A relativistic kinetic energy with a cubic-plus-quartic potential on the line

(a) A particle on the line has H = √(p² + M²) + V with M = 0 and V = x⁴/2 + |x|³/4 (ħ = c = 1). Enclose its lowest energy E₀.
(b) Enclose its lowest energy E₀ among odd states. The rest is as in (a).

Bounds are rounded outwards (lower ones down, upper ones up), and Kato's constant is rounded down. Gaps and percentages come from the rounded numbers as printed.

(a) As e^(−t|p|) preserves positivity, Barta's |p| ≥ (|p|φ)/φ holds for φ > 0. On the Poisson kernel b(b² + x²)^(−1), |p| acts as −∂/∂b. Take x > 0, since all terms are even.

φ = (9/4 + x²)^(−1) gives |p| ≥ (3/2 − 2x²/3)/(9/4 + x²). With U = V + (3/2 − 2x²/3)/(9/4 + x²),
  (4x² + 9)(U − 7/12) = 2x⁶ + x⁵ + 9x⁴/2 + 9x³/4 − 5x² + 3/4 = (x − 1/2)²(2x⁴ + 3x³ + 7x² + 17x/2 + 47/32) + (9/32)(x − 7/6)² ≥ 0
so E₀ ≥ 7/12 > 0.583.

Upper bound. The state ψ = e^(−a²x²/2) has ⟨H⟩ = a/√π + 3/(8a⁴) + 1/(4√π·a³). That is least near a = 1.29, and a = 4/3 gives E₀ ≤ 4/(3√π) + 243/2048 + 27/(256√π) < 0.931.

So 0.583 ≤ E₀ ≤ 0.931, a gap of 38% of the height above M + min V (0.925). Numerically (uncertified) E₀ ≈ 0.9247. On the same scale the lower bound misses it by 37%, and the upper by 0.68%.

(b) Writing ψ = xf(|x|) makes f a radial function in 3 dimensions, on which |p| acts as it does there. On the Poisson kernel b(b² + x²)^(−2), and on its integral over b, |p| acts as −∂/∂b.

Kato's inequality has the constant 2/π > 5/8 here, so |p| ≥ (5/8)/x. With U = V + (5/8)/x,
  x(U − 1) = x⁵/2 + x⁴/4 − x + 5/8 = (x − 3/4)²(x³/2 + x² + 32x/27 + 10/9) + 29x³/864 + 5x²/48 ≥ 0
so E₀ ≥ 1.

φ = (1 + x²)^(−1) gives |p| ≥ 2/(1 + x²). With U = V + 2/(1 + x²),
  (x² + 1)(U − 3/2) = x⁶/2 + x⁵/4 + x⁴/2 + x³/4 − 3x²/2 + 1/2 = (x − 3/4)²(x⁴/2 + x³ + 55x²/32 + 145x/64 + 8/9) + 197x²/4608 + 181x/3072 ≥ 0
so E₀ ≥ 3/2 = 1.5.

φ = (16/9 + x²)^(−2) gives |p| ≥ (4 − 3x²/4)/(16/9 + x²). With U = V + (4 − 3x²/4)/(16/9 + x²),
  (9x² + 16)(U − 89/50) = 9x⁶/2 + 9x⁵/4 + 8x⁴ + 4x³ − 2277x²/100 + 188/25 = (x − 4/5)²(9x⁴/2 + 1165x³/128 + 39x²/2 + 235x/8 + 47/4) + 223x⁵/640 + 73x⁴/400 ≥ 0
so E₀ ≥ 89/50 = 1.78.

Upper bound. The state f = e^(−a²x²/2) has ⟨H⟩ = 2a/√π + 15/(8a⁴) + 1/(√π·a³). That is least near a = 1.55, and a = 3/2 gives E₀ ≤ 3/√π + 10/27 + 8/(27√π) < 2.231.

So 1.780 ≤ E₀ ≤ 2.231, a gap of 20% of the height above M + min V (2.22). Numerically (uncertified) E₀ ≈ 2.2203. On the same scale the lower bounds 1.000, 1.500 and 1.780 miss it by 55%, 32% and 20%, and the upper by 0.48%.